Delsarte–Yudin and Cohn–Woo three-point bounds for 26 particles on the sphere S¹⁴ with the Gaussian core exp(−2r²)

N = 26 classical particles lie on the unit sphere in ℝ¹⁵, and r is the chord between two. The energy E sums exp(−2r²) over all 325 pairs, and E₀ is its minimum.

Bounds are rounded outwards (lower ones down, upper ones up). The percentages that pairs and triples leave or close come from the printed bounds.

With t = x·y = 1 − r²/2, a pair has f(t) = exp(4t − 4). The zonal polynomials of S¹⁴ are P₁ = t, P₂ = (15t² − 1)/14, P₃ = (17t³ − 3t)/14, P₄ = (323t⁴ − 102t² + 3)/224, … By the addition theorem, each structure factor S_k = 1 + (1/13) Σ_pairs P_k(t) is a sum of squares. For h = Σ c_k P_k,
E = 338 c₀ − 13 h(1) + Σ_pairs (f − h) + 13 Σ_(k≥1) c_k S_k,
so E₀ ≥ 338 c₀ − 13 h(1) if h ≤ f and c₁, c₂, … ≥ 0.

Where should h touch f? The uniform moments are ⟨t^j⟩ = 0, 1/15, 0, … If S₁ to S_m vanished, a particle's 25 partners would have Σ t^j = 26⟨t^j⟩ − 1 = −1, 11/15, −1, … up to j = m. Rule m, the Gauss or Radau quadrature for these sums, puts w partners at each root t of a polynomial. As f's derivatives are nonnegative, its Hermite interpolant there is an h ≤ f. Each has c_k ≥ 0, and proves E₀ ≥ 13 Σ w f. The last column is the rule's own 1 + Σ w P_(m+1)(t), which no real configuration can make negative. All entries are calculated from the unrounded t and w.
m | polynomial | t (w) | f(t) | lower bound | S_(m+1)
1 | 25t + 1 | −1/25 (25) | 0.01561 | 5.072 | −0.74
2 | (t + 1)(90t + 1) | −1 (0.73), −0.011 (24.27) | 0.0003355, 0.01752 | 5.5306 | 0.33
At m = 3, 75t² + 105t + 2 has a root outside (−1, 1). Rule 2 has S₄ = 2.1, S₅ = 0.25, S₆ = 1.6, S₇ = 0.28, S₈ = 1.8, and nothing negative up to k = 14, so by duality those degrees add nothing.

For an explicit h of degree 2, round the nodes to −1, 0, 0 (doubled where h is tangent). Calculated unrounded and shown to 6 decimals, f's divided differences are
order 0: 0.000335, 0.018316, 0.018316
order 1: 0.01798, 0.073263
order 2: 0.055282
h = 0.000335 + 0.01798(t + 1) + 0.055282(t + 1)t
= 0.018316 + 0.073263t + 0.055282t²
= 0.022001 + 0.073263 P₁ + 0.051597 P₂.
Here f − h = (t + 1)t² f⁽³⁾(ξ)/6 ≥ 0, h(1) = 0.146861 and E₀ ≥ 5.527.

Could real particles follow rule 2? Call its shells A, B. The polynomials ℓ_a = Σ ℓ_ak P_k that are 1 on shell a and 0 on the others are −0.0112 − 1.0112 P₁, 1.0112 + 1.0112 P₁. Sums of their products would be uniform averages, so a pair in shell c, at t, would carry 26 Σ ℓ_ak ℓ_bk P_k(t)/n_k − ℓ_a(1)δ_bc − ℓ_b(1)δ_ac triangles with the other sides a and b, where n_k = 1, 15 counts harmonics. The table uses the unrounded t and ℓ.
ab on c | Gram determinant | count
AA on A | −4 | 0.276
AB on A | −1.022 | −0.545
BB on A | −0.0005 | 24.815
AA on B | −1.022 | −0.016
AB on B | −0.0005 | 0.747
BB on B | 1 | 22.523
The count is negative for AB on A and AA on B. The count is positive, although a negative determinant forbids the triangle, for AA on A, BB on A and AB on B.

For three distinct particles x, y, z let u = x·y, v = x·z, p = y·z − uv and q = (1 − u²)(1 − v²). The zonal polynomials of the azimuths about x become Q₀ = 1, Q₁ = p, Q₂ = (14p² − q)/13, Q₃ = (16p³ − 3pq)/13, Q₄ = (96p⁴ − 32p²q + q²)/65, Q₅ = (24p⁵ − 12p³q + pq²)/13, … Averaged over triples, M_k[i, j] = 24⟨u^i v^j Q_k⟩ + ⟨u^(i+j) (1 − u²)^k⟩ is positive semidefinite, by the same addition theorem, and the Gram determinant requires q ≥ p². A semidefinite program adds this up to total degree D, and interval arithmetic verifies its bound.
D | moments | nearest shells t (w) with w > 0.06, uncertified | lower bound | seconds
4 | 10 | −1 (0.7), −0.16 (0.4), −0.01 (23.9) | 5.5441 | 0.09
6 | 22 | −0.97 (0.8), −0.04 (5.8), −4×10⁻⁵ (18.4) | 5.5625 | 0.3
8 | 40 | −1 (0.1), −0.96 (0.7), −0.42 (0.1), −0.01 (24) | 5.5822 | 0.2
10 | 66 | −1 (0.2), −0.96 (0.5), −0.05 (5.7), 0.003 (18.5) | 5.5868 | 1.1
12 | 101 | −1 (0.2), −0.97 (0.6), −0.09 (2.6), −0.0005 (21.6) | 5.5882 | 1.2
14 | 146 | −0.98 (0.8), −0.05 (7.7), 0.01 (16.5) | 5.5883 | 3.7

The best of 1000 numerical descents has, numerically, 2 kinds of site (22 + 4). Its pairs lie at t = −0.988 (×11), −0.054 (×6), −0.035 (×88), 0.006 (×220), where f = 0.0003520, 0.01478, 0.01589, 0.01876 (at the unrounded t). Its verified energy gives 5.5883 ≤ E₀ ≤ 5.6185. Random positions average 9.990, so the correlation energy (the amount that the upper bound saves) is 4.372. Pairs alone leave 2.0% of the correlation energy. Triples close 15.4% of that at D = 4, 36.3% at D = 6, 58.7% at D = 8, 63.9% at D = 10, 65.5% at D = 12 and 65.6% at D = 14, leaving 0.69%.

At D = 8 the gain over pairs (uncertified) falls to 12% without M₁ and 17% without M₂. It stays above 95% without any one of q ≥ p², M₀, M₃ and M₄. At D = 14, S₁ to S₄ are 0.0063, 0.036, 0.33, 2.0 in the relaxed optimum and 0.00063, 0.11, 0.22, 2.1 in the trial. On the trial, the certificate's slack comes from M₂ (93%) and smaller terms (7%).